Casimir bounds for spins 1/2 on a ring of 15 with third-neighbour bonds

All 15 sites have spin s = 1/2. H = Σ J Sᵢ·Sⱼ over 30 bonds:
J = 1 on the path 1–2–…–15, 1–4, 1–13, 1–15, 2–5, 2–14, 3–6, 3–15, 4–7, 5–8, 6–9, 7–10, 8–11, 9–12, 10–13, 11–14, 12–15
Bound E₀, the lowest of its 32,768 energies, by splitting H into solvable pieces.

Bounds, including those in the coupled state's steps, are rounded outwards (lower ones down, upper ones up). Gaps, the slack and its shares come from the printed numbers.

If H is a sum of pieces, E₀ is at least the sum of their lowest eigenvalues. S(A) sums the spins on the sites A, so S(A)² = Σ s(s+1) + 2Σ Sᵢ·Sⱼ. Two such spins of sizes a and b, coupled to c (written a ⊗ b → c), have S(A)·S(B) = [c(c+1) − a(a+1) − b(b+1)]/2. Images are under the 30 symmetries generated by (1 2)(3 15)(4 14)(5 13)(6 12)(7 11)(8 10) and (1 15 14 13 12 11 10 9 8 7 6 5 4 3 2).

Minimizing each bond, E₀ ≥ −30×(1/2)×(1/2 + 1) = −22.5. That would need S₁·S(2,4,13,15) = −4×0.75 = −3, below its minimum −1.5.

A star is a site with some of its neighbours. A linear program shares the couplings among stars:
  0.5 S₁·S(2,4,13,15) ≥ −0.5×(1/2)×(2 + 1) = −0.75 [15 images]
Pairs in several pieces get their full J: 2×0.5 = 1 on 1–2, 1–4 (and pairs equivalent by symmetry). So E₀ ≥ −15×0.75 = −11.25. Bicliques such as S(1,3)·S(2,4,15) gain nothing.

Any state's mean energy bounds E₀ from above. A collinear state with 2, 4, 6, 8, 10, 12, 14 down frustrates 1–13, 1–15, 2–14, 3–15 and gives −26×0.25 + 4×0.25 = −5.5. In a coupled state Sᵢ acts as gᵢS(A) (projection theorem), with g = 1 at first. Joining A to B adds the energy K times the product S(A)·S(B), where K = Σ J gᵢgⱼ over the bonds between them:
  Align S(1,14) to 1: g = 1/2.
  Align S(2,15) to 1: g = 1/2.
  Align S(4,6,8) to 3/2: g = 1/3.
  Align S(11,13) to 1: g = 1/2.
  S(2,15) with S₃, 1 ⊗ 1/2 → 1/2: product (0.75 − 2 − 0.75)/2 = −1, K = 2×1×(1/2) = 1, energy −1; g scales by (2 − 1)/0.75 = 4/3 and −1/3.
  S(4,6,8) with S₅, 3/2 ⊗ 1/2 → 1: product (2 − 3.75 − 0.75)/2 = −1.25, K = 3×1×(1/3) = 1, energy −1.25; g scales by (3.75 − 1.25)/2 = 5/4 and −1/4.
  S(4,5,6,8) with S₁₀, 1 ⊗ 1/2 → 3/2: product (3.75 − 2 − 0.75)/2 = 0.5, K = 0, energy 0; g scales by (2 + 0.5)/3.75 = 2/3 and 1/3.
  S(4,5,6,8,10) with S₇, 3/2 ⊗ 1/2 → 1: product (2 − 3.75 − 0.75)/2 = −1.25, K = 3×1×(5/18) + 1×(1/3) = 7/6, energy −35/24; g scales by (3.75 − 1.25)/2 = 5/4 and −1/4.
  S(4…8,10) with S₁₂, 1 ⊗ 1/2 → 3/2: product (3.75 − 2 − 0.75)/2 = 0.5, K = 0, energy 0; g scales by (2 + 0.5)/3.75 = 2/3 and 1/3.
  S(4…8,10,12) with S₉, 3/2 ⊗ 1/2 → 1: product (2 − 3.75 − 0.75)/2 = −1.25, K = 2×1×(25/108) + 1×(5/18) + 1×(1/3) = 29/27, energy −145/108; g scales by (3.75 − 1.25)/2 = 5/4 and −1/4.
  S(1,14) with S(2,3,15), 1 ⊗ 1/2 → 1/2: product (0.75 − 2 − 0.75)/2 = −1, K = 4×1×(1/2)×(2/3) = 4/3, energy −4/3; g scales by (2 − 1)/0.75 = 4/3 and −1/3.
  S(1,2,3,14,15) with S(4…10,12), 1/2 ⊗ 1 → 3/2: product (3.75 − 0.75 − 2)/2 = 0.5, K = 1×(125/432)×(2/3) + 1×(−2/9)×(−25/144) + 2×1×(1/9)×(125/432) + 1×(−2/9)×(5/12) = 395/1944, energy 395/3888; g scales by (0.75 + 0.5)/3.75 = 1/3 and 2/3.
  S(1…10,12,14,15) with S(11,13), 3/2 ⊗ 1 → 1/2: product (0.75 − 3.75 − 2)/2 = −2.5, K = 3×1×(2/9)×(1/2) + 1×(125/648)×(1/2) + 2×1×(25/108)×(1/2) + 2×1×(5/18)×(1/2) = 1217/1296, energy < −2.3476.
So E₀ ≤ −1 − 1.25 − 35/24 − 145/108 − 4/3 + 395/3888 − 2.3476 < −8.6302, with S = 1/2.

method | certified E₀ | relative gap to −9.7733
30 bonds | ≥ −22.5000 | 130%
+ 165 stars | ≥ −11.2500 | 15%
+ 45 bicliques | ≥ −11.2500 | 15%
+ mixtures of S(A)², S(B)², S(A)·S(B) on pairs, ≤ 6 connected sites, stars or bicliques (0.1 s) | ≥ −11.1804 | 14%
SDP, ⟨O†O⟩ ≥ 0 for O linear in the spins (7 moments, <0.1 s) | ≥ −20.1057 | 106%
SDP, O quadratic (175 moments, 0.3 s) | ≥ −10.2626 | 5.0%
collinear | ≤ −5.5000 | 44%
coupled | ≤ −8.6302 | 12%
matrix-product state (70 multiplets kept, S = 1/2, 2 s) | ≤ −9.7733 | 0

Uncertified ⟨Sᵢ·Sⱼ⟩, averaged over images, in the matrix-product state (coupled state in brackets): −0.369 (−0.327) on 1–2, −0.283 (−0.248) on 1–4. The last split's slack, −9.7733 + 11.25 = 1.4767, divides among its pieces by how far their means in that state (from unrounded correlations) exceed their minima:
piece | mean | minimum | share with images
0.5 S₁·S(2,4,13,15) | −0.6516 | −0.75 | 100%